Quantum free energy of a crystal with the Heusler structure at T = 1/10

An infinite crystal has lattice vectors (0, 2, 2), (2, 0, 2) and (2, 2, 0), with A of mass 1 at (0, 0, 0), B of mass 4 at (1, 1, 1), (3, 3, 3) and C of mass 8 at (2, 2, 2). Each pair along a unit vector n has energy ½κ(n·(u − u′))² in its displacements, with κ = 2 at distance √3 and κ = 1 at distance 2. With ħ and Boltzmann's constant 1, bound W, the excess of the quantum over the classical free energy per mode.

Bounds are rounded outwards (lower ones down, upper ones up), and the gaps between them come from the printed numbers.

W is the mean of g = T ln(sinh y/y), y = 5√x, over the eigenvalues x = ω² of D, the matrix of force constants with each row divided by the mass of its site. As a sum of T ln(1 + x/ν²) over Matsubara frequencies ν, g(x) has derivatives of alternating sign. Since (a − b)² ≤ 2a² + 2b² for each spring, x is at most twice the highest ω² of one atom with the rest clamped, so x ≤ 44/3.

Site A has eight springs of 2 to mass 4 and six springs of 1 to mass 8, so its own block of D has eigenvalues 22/3, 22/3, 22/3 and it adds to tr D² 3×(22/3)² + 8×1 + 6×1/8 = 2041/12.
Each of the two sites B has four springs of 2 to mass 8, four springs of 2 to mass 1 and six springs of 1 to mass 4, so its own block of D has eigenvalues 11/6, 11/6, 11/6 and it adds to tr D² 3×(11/6)² + 4×1/8 + 4×1 + 6×1/16 = 359/24.
Site C has eight springs of 2 to mass 4 and six springs of 1 to mass 1, so its own block of D has eigenvalues 11/12, 11/12, 11/12 and it adds to tr D² 3×(11/12)² + 8×1/8 + 6×1/8 = 205/48.

For k = 0, 1, …, the moments mₖ = ⟨xᵏ⟩ begin 1, 143/48, 9805/576, 851087/6912, 26166847/27648, then about 7383.94. The means of (44/3 − x)xᵏ begin 187/16, 1707/64, 97177/768, 71290771/82944, then about 6497.00. These means, and the rules and series below, use the unrounded moments.

A Gauss, Radau or Lobatto rule replaces the spectrum by a few weighted nodes with the same moments up to order K, fixing none, one or both ends of x's range as nodes. The others are the roots of a polynomial that is orthogonal under the weight which vanishes at those ends. The rule integrates a Hermite interpolant of g, whose remainder has one sign, so rules with a node at 0 give lower bounds and the others upper bounds.
K = 1: Lobatto gives (51/64) g(0) + (13/64) g(44/3), so W ≥ 0.314.
   Gauss gives g(143/48), so W ≤ 0.579.
K = 2: Radau gives 0.4786 g(0) + 0.5214 g(5.714), so W ≥ 0.457.
   Radau gives 0.9437 g(1707/748) + 0.05629 g(44/3) ≈ 0.457 + 0.087, so W ≤ 0.544.
K = 3: Lobatto gives 0.4135 g(0) + 0.5666 g(4.744) + 0.01985 g(44/3) ≈ 0 + 0.442 + 0.031, so W ≥ 0.473.
   Gauss, from the roots of 75084x² − 667411x + 710206, gives 0.728345 g(1.23598) + 0.271655 g(7.6529) ≈ 0.229443 + 0.285559, so W ≤ 0.516.
K = 4: Radau, from the roots of x² − 9.3891x + 12.317, gives 0.1111 g(0) + 0.63593 g(1.5766) + 0.2530 g(7.813) ≈ 0 + 0.2383 + 0.2693, so W ≥ 0.5076.
   Radau, from the roots of x² − 8.6918x + 9.0091, gives 0.7191 g(1.203) + 0.27952 g(7.4888) + 0.001421 g(44/3) ≈ 0.2221 + 0.2900 + 0.0022, so W ≤ 0.5143.

Gaps are relative to the last row's midpoint, W ≈ 0.511, and some odd K are skipped.
K | W ≥ | W ≤ | gap/W
5 | 0.5081 | 0.5113 | 0.63%
6 | 0.5099 | 0.5112 | 0.25%
7 | 0.51021 | 0.51098 | 0.15%
8 | 0.51064 | 0.51095 | 0.061%
10 | 0.510786 | 0.510834 | 0.0094%
12 | 0.510796 | 0.510815 | 0.0037%
These rules and 12 exact moments took 3 s. The Wigner–Kirkwood series begins with about 1.241 − 5.911 + 67.86 − 978.0 ≈ −914.8, with growing terms. Over a range of T, K = 8 gives:
T | W ≥ | W ≤
2/5 | 0.253749 | 0.253750
1/5 | 0.385973 | 0.385990
1/10 | 0.51064 | 0.51095
1/20 | 0.6062 | 0.6074
1/40 | 0.6709 | 0.6730

Doubling the mass of every B changes the moments to 1, 121/48, 2155/144, 377981/3456, 91170205/110592, …, and K = 12 then gives 0.433346 ≤ W′ ≤ 0.433353. The reduced isotopic partition-function ratio r per B has ln r = 6(W − W′)/T, so 4.6465 ≤ ln r ≤ 4.6482, where Bigeleisen and Mayer's first-order formula gives 11.5.